Magnetization steps of spins 3/2 on a Möbius ladder with 6 rungs

All 12 sites have spin s = 3/2. H = Σ J Sᵢ·Sⱼ over 18 bonds:
J = 2 on 1–2, 1–12, 2–3, 3–4, 4–5, 5–6, 6–7, 7–8, 8–9, 9–10, 10–11, 11–12
J = 1 on 1–7, 2–8, 3–9, 4–10, 5–11, 6–12
Bound the lowest energy E(S) of each total spin. With M the total Sᶻ, which M are provably the ground state's in H − hM?

Bounds on E(S) are rounded outwards (lower ones down, upper ones up), and the largest ε is rounded up. Gaps, steps and percentages come from the printed numbers.

The polarized state has E(18) = 12×4.5 + 6×2.25 = 67.5. A magnon Σ uᵢS⁻ᵢ lowers this by ε if εuᵢ = Σⱼ J sⱼ(uᵢ − uⱼ). Here Σⱼ J sⱼ is 7.5 on every site, which leads to ε(ε − 3)²(ε − 9)⁴(ε − 12)(ε² − 18ε + 54)² = 0. The largest ε is the top root of ε² − 18ε + 54, just under 14.1962 (2-fold). With each spin split into 2s spins 1/2, magnons are bosons whose hard cores and SᶻSᶻ repulsion (J > 0) only raise the energy, so E(18 − k) ≥ 67.5 − 14.1962k, and ε is the saturation field.

For S = 4, split H − 2M into solvable pieces and their symmetry images, whose minima add up to a lower bound. S(A) sums the spins on the sites A, and a ⊗ b → c gives the sizes of two spins and of their sum. M′ is a piece's own M:
  0.75 S₁·S(2,12) is least at 3/2 ⊗ 3 → 3/2: 0.75×(−6) = −4.5 [12 images]
  0.5 S(1,6)·S(7,12) − M′ is least at 3 ⊗ 3 → 1: 0.5×(−11) − 1×1 = −6.5 [6 images]
Bonds in several pieces get their full J: 2×0.75 + 0.5 = 2 on 1–2; 2×0.5 = 1 on 1–7 (and bonds equivalent by symmetry). The pieces' fields total 2×1 = 2 on every site. The sum is −12×4.5 − 6×6.5 = −93, so at M = S, E(S) ≥ −93 + 2S.

A moment bound minimizes ⟨H⟩ requiring only ⟨O†O⟩ ≥ 0 for spin polynomials O of a given degree (at degree 3, scalars and vectors on connected sites), and that S² acts as S(S+1) in the moments used. From degree 2 it also uses two facts about a sector's lowest state: ⟨[H, Sᵢ·Sⱼ×Sₖ]⟩ = 0, and ⟨[O, [H, O]]⟩ ≥ 0 for O = Σ c Sᵢ·Sⱼ. At S = 4 the sizes are 6 (<0.1 s), 126 (0.2 s) and 546 (0.8 s) moments. Certified bounds on E(S), with the pieces retuned for each S:
S | multiplets | magnons ≥ | pieces ≥ | degree 1 ≥ | degree 2 ≥ | degree 3 ≥ | trial ≤
17 | 11 | 53.30 | 52.50 | 20.22 | 52.60 | 53.21 | 53.31
16 | 66 | 39.10 | 37.50 | 6.81 | 38.52 | 39.21 | 39.76
15 | 286 | 24.91 | 22.50 | −5.81 | 25.25 | 26.09 | 26.90
14 | 989 | 10.71 | 8.50 | −17.64 | 12.78 | 13.75 | 14.77
13 | 2871 | −3.49 | −5.50 | −28.68 | 1.12 | 2.17 | 3.38
12 | 7216 | −17.68 | −19.50 | −38.93 | −9.73 | −8.63 | −7.26
11 | 16,016 | −31.88 | −29.50 | −48.39 | −19.77 | −18.64 | −17.13
10 | 31,812 | −46.07 | −39.50 | −57.07 | −28.99 | −27.85 | −26.23
9 | 57,068 | −60.27 | −49.50 | −64.96 | −37.39 | −36.27 | −34.55
8 | 93,016 | −74.47 | −58.50 | −72.05 | −44.98 | −43.87 | −42.09
7 | 138,216 | −88.66 | −67.50 | −78.36 | −51.73 | −50.65 | −48.85
6 | 187,396 | −102.86 | −76.50 | −83.89 | −57.66 | −56.60 | −54.82
5 | 231,308 | −117.06 | −81.50 | −88.62 | −62.74 | −61.70 | −60.00
4 | 258,192 | −131.25 | −85.00 | −92.56 | −66.92 | −65.94 | −64.38
3 | 256,816 | −145.45 | −85.50 | −95.72 | −70.23 | −69.30 | −67.97
2 | 220,286 | −159.64 | −85.50 | −98.08 | −72.67 | −71.79 | −70.76
1 | 149,226 | −173.84 | −85.50 | −99.66 | −74.26 | −73.41 | −72.75
0 | 52,844 | −188.04 | −85.50 | −100.45 | −75.03 | −74.17 | −73.93

Relative to the spectrum's width, about 67.5 + 73.93 = 141.43, the worst gaps to the trial energies are 81% for magnons (at S = 0), 15% for pieces (at S = 6), 23% for degree 1 (at S = 17), 2.0% for degree 2 (at S = 8) and 1.3% for degree 3 (at S = 7).

M = S is lowest wherever its trial energy − hS is below the lower bound − hS′ of every other spin S′. That proves these steps below saturation:
  M = 0 between h = 0 and −73.41 + 73.93 = 0.52
  M = 17 between h = 53.31 − 39.21 = 14.1 and 67.5 − 53.31 = 14.19
The widest of these, at M = 0, spans 3.7% of the saturation field. The table leaves M = 1, 2, 3, 4, 5, 6, 7, 8, 9, 10, 11, 12, 13, 14, 15 and 16 undecided.